Order of two Bloch levels at M in a hexagonal lattice with plane group p6

A particle in the infinite continuum has H = −∇² + V, with

V = −0.1 C₁ − 0.05 C₂ − 0.05 C₃
C₁ = cos x + cos y + cos(x − y)
C₂ = cos 2x + cos 2y + cos(2x − 2y)
C₃ = cos(3x − 2y) + cos(2x + y) + cos(x − 3y)

The coordinates are the phases bᵢ·r of the cell's reciprocal basis, so ∇² = ∂x² + ∂x∂y + ∂y², with energies in units of ħ²b₁²/2m. Reciprocal vectors G = (h, j) have integer entries, and |G|² = h² + hj + j².

At Bloch vector k = (1/2, 0), sector A is odd under (x, y) → (−x, −y). Sector B is even under (−x, −y). Bound their lowest levels, E_A and E_B, and Δ = E_B − E_A.

Bounds and percentage ranges are rounded outwards (lower limits down, upper ones up), and each term in a sum's upper bound is rounded up. Percentages, and bounds on Δ for this V, come from the printed numbers.

Term by term, V ≥ v = −(0.1×3 + 0.05×3 + 0.05×3) = −0.6.

Sector A has symmetrized waves of kinetic energy 0.25, 0.75, 1.75, …, of which 14 are needed.

function | kinetic energy t | mean square
f₁ = sin(x/2) | 0.25 | 1/2
f₂ = sin(3x/2 − y) | 1.75 | 1/2
f₃ = sin(x/2 + y) | 1.75 | 1/2
f₄ = sin(3x/2) | 2.25 | 1/2
f₅ = sin(3x/2 − 2y) | 3.25 | 1/2
f₆ = sin(x/2 − 2y) | 3.25 | 1/2
f₇ = sin(3x/2 + y) | 4.75 | 1/2
f₈ = sin(5x/2 − 2y) | 5.25 | 1/2
f₉ = sin(x/2 + 2y) | 5.25 | 1/2
f₁₀ = sin(5x/2) | 6.25 | 1/2
f₁₁ = sin(3x/2 − 3y) | 6.75 | 1/2
f₁₂ = sin(x/2 − 3y) | 7.75 | 1/2
f₁₃ = sin(7x/2 − 2y) | 9.25 | 1/2
f₁₄ = sin(5x/2 + y) | 9.75 | 1/2

C₁f₁ = −(1/2) f₁ + (1/2) f₂ + (1/2) f₃ + (1/2) f₄
C₂f₁ = −(1/2) f₄ − (1/2) f₅ + (1/2) f₆ + (1/2) f₈ + (1/2) f₉ + (1/2) f₁₀
C₃f₁ = −(1/2) f₇ − (1/2) f₈ + (1/2) f₁₁ − (1/2) f₁₂ + (1/2) f₁₃ + (1/2) f₁₄
Vf₁ = 0.05 f₁ − 0.05 f₂ − 0.05 f₃ − 0.025 f₄ + 0.025 f₅ − 0.025 f₆ + 0.025 f₇ − 0.025 f₉ − 0.025 f₁₀ − 0.025 f₁₁ + 0.025 f₁₂ − 0.025 f₁₃ − 0.025 f₁₄

So f₁ has energy θ = 0.25 + 0.05 = 0.3, and squared couplings (after normalization) w₂ = 0.05² = 0.0025, w₃ = 0.05² = 0.0025, w₄ = 0.025² = 0.000625, w₅ = 0.025² = 0.000625, w₆ = 0.025² = 0.000625, w₇ = 0.025² = 0.000625, w₉ = 0.025² = 0.000625, w₁₀ = 0.025² = 0.000625, w₁₁ = 0.025² = 0.000625, w₁₂ = 0.025² = 0.000625, w₁₃ = 0.025² = 0.000625 and w₁₄ = 0.025² = 0.000625. W = V − v is nonnegative with mean 0.65 in f₁, so Cauchy–Schwarz gives W ≥ |Wf₁⟩⟨Wf₁|/⟨f₁, Wf₁⟩ (Aronszajn). This rank-one term lifts the lowest level of −∇² + v from −0.35 to at least E, for any E between that and the next level, 0.15, at which Σ w/(t + v − E) ≤ 0.65²/(E + 0.35) − 0.65. At E = 0.14 the left side is 0.005/1.01 + 0.000625/1.51 + 0.00125/2.51 + 0.000625/4.01 + 0.000625/4.51 + 0.000625/5.51 + 0.000625/6.01 + 0.000625/7.01 + 0.000625/8.51 + 0.000625/9.01 ≤ 0.005 + 0.001 + 0.001 + 0.001 + 0.001 + 0.001 + 0.001 + 0.001 + 0.001 + 0.001 = 0.014 and the right is at least 0.212, so E_A ≥ 0.14. V averages 0.025 in f₂, so f₁ + u f₂ has energy (0.3 − 0.1 u + 1.775 u²)/(1 + u²), and u = 0.034 gives E_A ≤ 0.30.

Sector B starts at t = 0.25, 0.75, 1.75, …, of which 15 are needed.

function | t | mean square
g₁ = cos(x/2) | 0.25 | 1/2
g₂ = cos(x/2 − y) | 0.75 | 1/2
g₃ = cos(3x/2 − y) | 1.75 | 1/2
g₄ = cos(x/2 + y) | 1.75 | 1/2
g₅ = cos(3x/2) | 2.25 | 1/2
g₆ = cos(3x/2 − 2y) | 3.25 | 1/2
g₇ = cos(x/2 − 2y) | 3.25 | 1/2
g₈ = cos(3x/2 + y) | 4.75 | 1/2
g₉ = cos(5x/2 − 2y) | 5.25 | 1/2
g₁₀ = cos(x/2 + 2y) | 5.25 | 1/2
g₁₁ = cos(5x/2) | 6.25 | 1/2
g₁₂ = cos(3x/2 − 3y) | 6.75 | 1/2
g₁₃ = cos(x/2 − 3y) | 7.75 | 1/2
g₁₄ = cos(7x/2 − 2y) | 9.25 | 1/2
g₁₅ = cos(5x/2 + y) | 9.75 | 1/2

C₁g₁ = (1/2) g₁ + g₂ + (1/2) g₃ + (1/2) g₄ + (1/2) g₅
C₂g₁ = (1/2) g₅ + (1/2) g₆ + (1/2) g₇ + (1/2) g₉ + (1/2) g₁₀ + (1/2) g₁₁
C₃g₁ = (1/2) g₈ + (1/2) g₉ + (1/2) g₁₂ + (1/2) g₁₃ + (1/2) g₁₄ + (1/2) g₁₅
Vg₁ = −0.05 g₁ − 0.1 g₂ − 0.05 g₃ − 0.05 g₄ − 0.075 g₅ − 0.025 g₆ − 0.025 g₇ − 0.025 g₈ − 0.05 g₉ − 0.025 g₁₀ − 0.025 g₁₁ − 0.025 g₁₂ − 0.025 g₁₃ − 0.025 g₁₄ − 0.025 g₁₅

Here θ = 0.25 − 0.05 = 0.2, and w₂ = 0.1² = 0.01, w₃ = 0.05² = 0.0025, w₄ = 0.05² = 0.0025, w₅ = 0.075² = 0.005625, w₆ = 0.025² = 0.000625, w₇ = 0.025² = 0.000625, w₈ = 0.025² = 0.000625, w₉ = 0.05² = 0.0025, w₁₀ = 0.025² = 0.000625, w₁₁ = 0.025² = 0.000625, w₁₂ = 0.025² = 0.000625, w₁₃ = 0.025² = 0.000625, w₁₄ = 0.025² = 0.000625 and w₁₅ = 0.025² = 0.000625. Now W has mean 0.55, and E = 0.07 lies between −0.35 and 0.15. The sum is 0.01/0.08 + 0.005/1.08 + 0.005625/1.58 + 0.00125/2.58 + 0.000625/4.08 + 0.003125/4.58 + 0.000625/5.58 + 0.000625/6.08 + 0.000625/7.08 + 0.000625/8.58 + 0.000625/9.08 ≤ 0.125 + 0.005 + 0.004 + 0.001 + 0.001 + 0.001 + 0.001 + 0.001 + 0.001 + 0.001 + 0.001 = 0.142, against 0.55²/0.42 − 0.55 ≥ 0.17, so E_B ≥ 0.07. V averages 0 in g₂, so g₁ + u g₂ has energy (0.2 − 0.2 u + 0.75 u²)/(1 + u²), and u = 0.18 gives E_B ≤ 0.19.

So far −0.23 ≤ Δ ≤ 0.05, which leaves the order open. Now let P project on a sector's n functions of least kinetic energy, listed above or not. Ritz's upper bound ignores the rest. Schur's lower bound keeps the couplings to them, but lowers V to −0.6 among them. Aronszajn's lowers W = V + 0.6 ≥ 0 to WP(PWP)⁻¹PW, and also bounds the second level, which Temple's inequality needs.

sector | n | Ritz (upper) | Schur | Aronszajn | Temple | (upper − best lower)/splitting | time
A | 1 | 0.30 | 0.14 | 0.14 | no bound | 129% | 2 ms
A | 4 | 0.2967 | 0.2948 | 0.2948 | 0.2828 | 1.5% | 3 ms
A | 9 | 0.29581 | 0.29518 | 0.29518 | 0.28726 | 0.51% | 3 ms
A | 21 | 0.29523825 | 0.29523757 | 0.29523758 | 0.29521930 | 0.00054% | 4 ms
B | 1 | 0.20 | 0.06 | 0.08 | −0.18 | 97% | 3 ms
B | 4 | 0.1773 | 0.1702 | 0.1704 | 0.1468 | 5.6% | 3 ms
B | 9 | 0.1730 | 0.1714 | 0.1715 | 0.1593 | 1.2% | 3 ms
B | 21 | 0.1716165 | 0.1716116 | 0.1716117 | 0.1715166 | 0.0039% | 4 ms
B | 48 | 0.17161188 | 0.17161187 | 0.17161187 | 0.17161178 | 8.1×10⁻⁶% | 6 ms

Hence −0.12362638 ≤ Δ ≤ −0.12362570, and B is lower. Among all the levels at this k (uncertified), E_A is band 2 and E_B is band 1.

First-order perturbation theory gives Δ = −0.1. Second order gives 0.3 − 0.005/1.5 − 0.000625/2 − 0.00125/3 − 0.000625/4.5 − 0.000625/5 − 0.000625/6 − 0.000625/6.5 − 0.000625/7.5 − 0.000625/9 − 0.000625/9.5 ≈ 0.2952547 for A, which is provably too high, by 0.013% to 0.014% of |Δ|. For B it gives 0.2 − 0.01/0.5 − 0.005/1.5 − 0.005625/2 − 0.00125/3 − 0.000625/4.5 − 0.003125/5 − 0.000625/6 − 0.000625/6.5 − 0.000625/7.5 − 0.000625/9 − 0.000625/9.5 ≈ 0.1722547, which is provably too high, by about 0.52% of |Δ|.

By Hellmann–Feynman, ⟨C⟩ is a level's slope in that term's amplitude. The means in the converged states are uncertified, and the last column is proved.

term | mean in f₁ | in state A | in g₁ | in state B | Δ without the term
C₁ | −1/2 | −0.42 | 1/2 | 0.99 | [−0.000534, −0.000533]
C₂ | 0 | 0.01 | 0 | 0.11 | [−0.119, −0.118]
C₃ | 0 | 0.02 | 0 | 0.04 | [−0.123, −0.122]